Casimir bounds for Cr₄Ni₂ as a ring of 6

Sites 1, 6 are Ni²⁺ (s = 1); sites 2, 3, 4, 5 are Cr³⁺ (s = 3/2). H = Σ J Sᵢ·Sⱼ over 6 bonds (model values, cm⁻¹):
J = 16 on 1–2, 5–6
J = 12 on 1–6, 2–3, 3–4, 4–5
Bound E₀, the lowest of its 2304 energies, by splitting H into solvable pieces.

Bounds are rounded outwards (lower ones down, upper ones up). Gaps, the slack and its shares come from the printed numbers.

If H is a sum of pieces, E₀ is at least the sum of their lowest eigenvalues. S(A) sums the spins on the sites A, so S(A)² = Σ s(s+1) + 2Σ Sᵢ·Sⱼ. Two such spins of sizes a and b, coupled to c (written a ⊗ b → c), have S(A)·S(B) = [c(c+1) − a(a+1) − b(b+1)]/2. Images are under (1 6)(2 5)(3 4).

Minimizing each bond, E₀ ≥ −2×16×1×(3/2 + 1) − 12×1×(1 + 1) − 3×12×(3/2)×(3/2 + 1) = −239. That would need S₃·S(2,4) = −2×3.75 = −7.5, below its minimum −6.

A star is a site with some of its neighbours. A linear program shares the couplings among stars:
  6 S₁·S(2,6) ≥ −6×1×(5/2 + 1) = −21; likewise S₆·S(1,5)
  6 S₂·S(1,3) ≥ −6×(3/2)×(5/2 + 1) = −31.5; likewise S₅·S(4,6)
  6 S₃·S(2,4) ≥ −6×(3/2)×(3 + 1) = −36; likewise S₄·S(3,5)
  4 S₁·S₂ ≥ −4×1×(3/2 + 1) = −10; likewise S₅·S₆
Pairs in several pieces get their full J: 2×6 + 4 = 16 on 1–2; 2×6 = 12 on 1–6, 2–3, 3–4 (and pairs equivalent by symmetry). So E₀ ≥ −2×21 − 2×31.5 − 2×36 − 2×10 = −197.

Any state's mean energy bounds E₀ from above. A collinear state with 2, 4, 6 down satisfies every bond and gives −3×27 − 2×24 − 12 = −141. In a coupled state Sᵢ acts as gᵢS(A) (projection theorem), with g = 1 at first. Joining A to B adds the energy K times the product S(A)·S(B), where K = Σ J gᵢgⱼ over the bonds between them:
  Align S(1,3) to 5/2: g = 2/5 for s = 1 and 3/5 for s = 3/2.
  Align S(4,6) to 5/2: g = 2/5 for s = 1 and 3/5 for s = 3/2.
  S(1,3) with S₂, 5/2 ⊗ 3/2 → 1: product (2 − 8.75 − 3.75)/2 = −5.25, K = 16×(2/5) + 12×(3/5) = 13.6, energy −71.4; g scales by (8.75 − 5.25)/2 = 7/4 and −3/4.
  S(1,2,3) with S(4,6), 1 ⊗ 5/2 → 3/2: product (3.75 − 2 − 8.75)/2 = −3.5, K = 12×(2/5)×(7/10) + 12×(3/5)×(21/20) = 10.92, energy −38.22; g scales by (2 − 3.5)/3.75 = −2/5 and 7/5.
  S(1,2,3,4,6) with S₅, 3/2 ⊗ 3/2 → 0: product (0 − 3.75 − 3.75)/2 = −3.75, K = 12×(21/25) + 16×(14/25) = 19.04, energy −71.4.
So E₀ ≤ −2×71.4 − 38.22 = −181.02, with S = 0.

method | certified E₀ | relative gap to −187.53
6 bonds | ≥ −239.00 | 27%
+ 6 stars | ≥ −197.00 | 5.0%
+ mixtures of S(A)², S(B)², S(A)·S(B) (<0.1 s) | ≥ −197.00 | 5.0%
SDP, ⟨O†O⟩ ≥ 0 for O linear in the spins (9 moments, <0.1 s) | ≥ −246.64 | 32%
SDP, O quadratic (75 moments, <0.1 s) | ≥ −188.24 | 0.38%
collinear | ≤ −141.00 | 25%
coupled | ≤ −181.02 | 3.5%
diagonalization (blocks ≤ 81, <0.1 s) | −187.54 to −187.53 | 0

Uncertified ⟨Sᵢ·Sⱼ⟩, averaged over images, in the ground state (coupled state in brackets): −2.16 (−2.10) on 1–2, −1.15 (−0.98) on 1–6, −2.91 (−3.15) on 2–3, −2.89 (−2.21) on 3–4. The last split's slack, −187.53 + 197 = 9.47, divides among its pieces by how far their means in that state (from unrounded correlations) exceed their minima:
piece | mean | minimum | share with images
4 S₁·S₂ | −8.66 | −10 | 28%
6 S₃·S(2,4) | −34.76 | −36 | 26%
6 S₁·S(2,6) | −19.91 | −21 | 23%
6 S₂·S(1,3) | −30.43 | −31.5 | 23%

Diagonalization finds S = 0 for the ground state. It puts other total spins, led by 1, above −178.10, so at least 9.43 cm⁻¹ higher.